Contact forces on a line: energy bounds for AAABBB with masses 3 : 1

Particles on a continuous line, at zero total momentum, have H = Σpᵢ²/2mᵢ − Σgᵢⱼ δ(xᵢ − xⱼ), with ħ = 1, masses m_A = 3 and m_B = 1, and couplings g_AA = 1, g_AB = 4 and g_BB = −1. Like particles are bosons. Bound the bottom E of the spectrum of AAABBB, and test its stability.

Bounds given as decimals are rounded outwards (lower ones down, upper ones up), and decimal values of ε down. Percentages come from the printed numbers.

Pairs. If the kinetic energy is shared out as Σaᵢⱼpᵢⱼ², with pᵢⱼ conjugate to xᵢ − xⱼ, each attractive pair contributes at least −g²/4a. With μ the reduced mass, the naive a = 1/(10μ) drops the pairs' overall motion, and Hall and Post's a = (mᵢ + mⱼ)/(2μΣm) does not. Their optimized version also mixes spectators' momenta into each pᵢⱼ (particles are numbered alphabetically). Percentages are gaps to the best upper bound, relative to its size.
The attractive pairs AA and AB get a = (1/15, 2/15) and E ≥ 3 × (−15/4) + 9 × (−30) = −1125/4 (206%), or a = (1/6, 2/9) and E ≥ 3 × (−3/2) + 9 × (−18) = −333/2 (81%). With p₁₂ = (p₁ − p₂)/2 and p₁₄ = (p₁ − p₄)/2 + (9/62)(p₂ + p₃) + (7/31)(p₅ + p₆), the shares can be a = (0.063116, 0.31591), rounded down, and E ≥ −125.84 (37%).

Orderings. Cut space into the orderings of the particles, and split each contact's g into shares y and y′ for the two orderings that meet there. In one ordering, give the particles numbers u that step up by y from left to right. Completing the squares |∂ᵢΨ + 2mᵢuᵢΨ|², with Σmu shifted to 0, absorbs those shares and leaves the energy ε = −2[Σmu² − (Σmu)²/Σm], so E ≥ min ε. One choice is y = g/2. Another is Barta's, 2mᵢuᵢ = −∂ᵢ ln ψ for ψ = exp(−Σκᵢⱼ|xᵢ − xⱼ|) with κ = μg, and then ε is ψ's local energy. Mirror images are counted together.
Here κ = 3/2 (AA), 3 (AB) and −1/2 (BB).
ordering | ε for y = g/2 | 2mu from ψ | its ε
AAABBB | −22 | −12, −9, −6, 10, 9, 8 | −166
AABABB | −142 | −12, −9, 4, 0, 9, 8 | −118
AABBAB | −94 | −12, −9, 4, 3, 6, 8 | −88
AABBBA | −46 | −12, −9, 4, 3, 2, 12 | −76
ABAABB | −346/3 | −12, −2, −3, 0, 9, 8 | −100
ABABAB | −274 | −12, −2, −3, 3, 6, 8 | −70
ABABBA | −190 | −12, −2, −3, 3, 2, 12 | −58
ABBAAB | −250/3 | −12, −2, −3, 3, 6, 8 | −70
BAAABB | −106/3 | −8, −6, −3, 0, 9, 8 | −112
BAABAB | −442/3 | −8, −6, −3, 3, 6, 8 | −82
Halving is limited by ABABAB, where u = (0, 2, 4, 6, 8, 10) and E ≥ −2[380 − 54²/12] = −274 (198%). Barta's choice is limited by AAABBB, and gives E ≥ −166 (81%).

Best shares. Maximizing min ε, with y + y′ ≥ g at each contact, is a convex problem, whose solution is rounded here. The last column compares its multipliers with the orderings' probabilities in the best one-term trial state, each rounded so that they add up to 1.
ordering | y | ε | probability
AAABBB | 0.5, 0.5, 4.45, −0.5, −0.5 | −93.12 | 0.085 / 0.060
AABABB | 0.5, 2.59, −0.45, 3.18, −0.5 | −93.55 | 0.093 / 0.080
AABBAB | 0.5, 2.98, −0.5, 0.82, 2.08 | −93.10 | 0.075 / 0.080
AABBBA | 0.5, 3.32, −0.5, −0.5, 1.92 | −93.53 | 0.036 / 0.047
ABAABB | 0.86, 1.41, 0.5, 3.52, −0.5 | −93.39 | 0.113 / 0.105
ABABAB | 1.12, 1.02, 1.55, 0.48, 2.31 | −93.33 | 0.093 / 0.105
ABABBA | 1.37, 0.68, 2, −0.5, 1.69 | −93.21 | 0.046 / 0.062
ABBAAB | 1.45, −0.5, 2.45, 0.5, 2.63 | −93.50 | 0.090 / 0.105
BAAABB | 3.14, 0.5, 0.5, 3.84, −0.5 | −93.23 | 0.196 / 0.178
BAABAB | 2.88, 0.5, 2, 0.16, 2.55 | −93.21 | 0.173 / 0.178
So E ≥ −93.55, and with six decimals in y, E ≥ −93.30 (1.6%, 0.1 s).

Upper bounds. The state exp(−Σ c × gap between neighbours) is continuous if each rate c depends only on the two groups that the gap separates, and an ordering then has weight Π1/c, as does its mirror image.
Barta's ψ has c = 12 (A|AABBB), 8 (B|AAABB), 21 (AA|ABBB), 14 (AB|AABB), 17 (BB|AAAB), 27 (AAA|BBB) and 17 (AAB|ABB), and the weighted mean of its ε gives E ≤ −89.53. Rates (13, 7.7, 21, 16, 16, 24, 18) give −91.05, and a sum of six such terms gives −91.86 (11 s).

Result. The same method bounds the fragments, whose energies are the break-up thresholds. For the whole cluster, −93.30 ≤ E ≤ −91.86. The thresholds obey E(AAABB) ≥ −63.51, E(AABBB) ≥ −46.51, E(AABB) + E(AB) ≥ −38.37 and E(AAAB) + E(BB) ≥ −32.81, and the rest are no lower than the last, so AAABBB is stable by at least 28.